Ranking 4 shapes of H₈⁷⁺

Shape I: Sites 1–8 are fixed in the xy plane at (0,0), (0,1), (0,2), (0,3), (1,2), (1,3), (2,3) and (3,3), in units of 1.8.
Shape II: Sites 1–8 are fixed in the xy plane at (0,0), (0,1), (0,2), (1,0), (1,1), (1,2), (2,1) and (2,2), in units of 1.8.
Shape III: Sites 1–8 are fixed in the xy plane at (0,0), (1,0), (1,1), (1,2), (2,0), (2,1), (2,2) and (3,2), in units of 1.8.
Shape IV: Sites 1–8 are fixed in the xy plane at (0,0), (0,1), (1,0), (1,1), (2,1), (2,2), (3,1) and (3,2), in units of 1.8.
Each site holds a proton. An electron in ℝ³ has H = −½Δ − Σ Zᵢ/rᵢ in atomic units, Zᵢ being the 8 charges and rᵢ its distances to them. How do I, II, III and IV rank by the ground energy E, and by E + U with the nuclear repulsion U?

Bounds are rounded outwards (lower ones down, upper ones up). Differences and the percentage come from the printed bounds.

First, each one's point group, its repulsion, and the upper bound from an atomic orbital exp(−Zᵢrᵢ) on the best site:
I (C₂v): U = 8/1.8 + 4/√6.48 + 4/3.6 + 4/√16.2 + 1/√25.92 + 2/5.4 + 2/√32.4 + 2/√42.12 + 1/√58.32 is in [9.4779, 9.4780]. Site 5 feels the potential 2/1.8 + 3/2.55 + 2/4.02 ≈ 2.79, and gives E ≤ −3.17.
II (C₂v): U = 10/1.8 + 7/√6.48 + 4/3.6 + 6/√16.2 + 1/√25.92 is in [11.1036, 11.1037]. Site 5 feels the potential 4/1.8 + 3/2.55 ≈ 3.40, and gives E ≤ −3.70.
III (C₂h): U = 9/1.8 + 6/√6.48 + 4/3.6 + 6/√16.2 + 2/√25.92 + 1/√42.12 is in [10.5057, 10.5058]. Site 3 feels the potential 3/1.8 + 3/2.55 + 1/4.02 ≈ 3.09, and gives E ≤ −3.44.
IV (C₂h): U = 9/1.8 + 6/√6.48 + 2/3.6 + 5/√16.2 + 2/√25.92 + 1/5.4 + 2/√32.4 + 1/√42.12 is in [10.2383, 10.2384]. Site 4 feels the potential 3/1.8 + 2/2.55 + 1/3.6 + 1/4.02 ≈ 2.98, and gives E ≤ −3.33.

By Lieb's monotonicity theorem, E can't fall if none of the 28 distances shrinks.
E(II) ≤ E(I): sending II's sites 1–8 to I's 2, 3, 4, 1, 5, 6, 8, 7 stretches R₁₇ from 4.02 to 6.49, R₂₄ from 2.55 to 3.6, R₂₇ from 3.6 to 5.69, R₃₄ from 4.02 to 5.4, R₃₇ from 4.02 to 5.4, R₄₅ from 1.8 to 4.02 and 5 more.

Write E = −k²/2. Relative to −½Δ + k²/2, each k/rᵢ has the eigenvalue 1/n on the nth shell of Sturmians (hydrogen orbitals with exponent k) about its site. Raising these to 1/(N+1) past shell N can only strengthen the attraction, and dropping them only weaken it, so finite matrices enclose E (Birman–Schwinger). The table has these enclosures, and how many of the 6 pairs they order.
N | I | II | III | IV | by E | by E+U | time
2 | [−5.68, −1.95] | [−5.70, −2.15] | [−5.69, −2.08] | [−5.68, −1.98] | 0 | 0 | 0.1 s
4 | [−3.84, −2.85] | [−4.06, −3.41] | [−3.97, −3.20] | [−3.86, −2.97] | 0 | 1 | 90 ms
6 | [−3.59, −3.25] | [−3.946, −3.860] | [−3.82, −3.65] | [−3.65, −3.43] | 4 | 5 | 0.3 s
8 | [−3.532, −3.447] | [−3.932, −3.907] | [−3.792, −3.755] | [−3.615, −3.562] | 6 | 6 | 0.8 s
12 | [−3.519, −3.504] | [−3.9257, −3.9188] | [−3.7836, −3.7749] | [−3.605, −3.594] | 6 | 6 | 8.4 s

With the best bounds above, the differences in E are III − II in [0.135, 0.151], IV − III in [0.169, 0.190] and I − IV in [0.075, 0.101]. So II < III < IV < I. The widest enclosure is 3.8% of the least difference between II and I, 0.3998. The differences in E + U are IV − I in [0.659, 0.686], III − IV in [0.077, 0.098] and II − III in [0.447, 0.463]. So I < IV < III < II.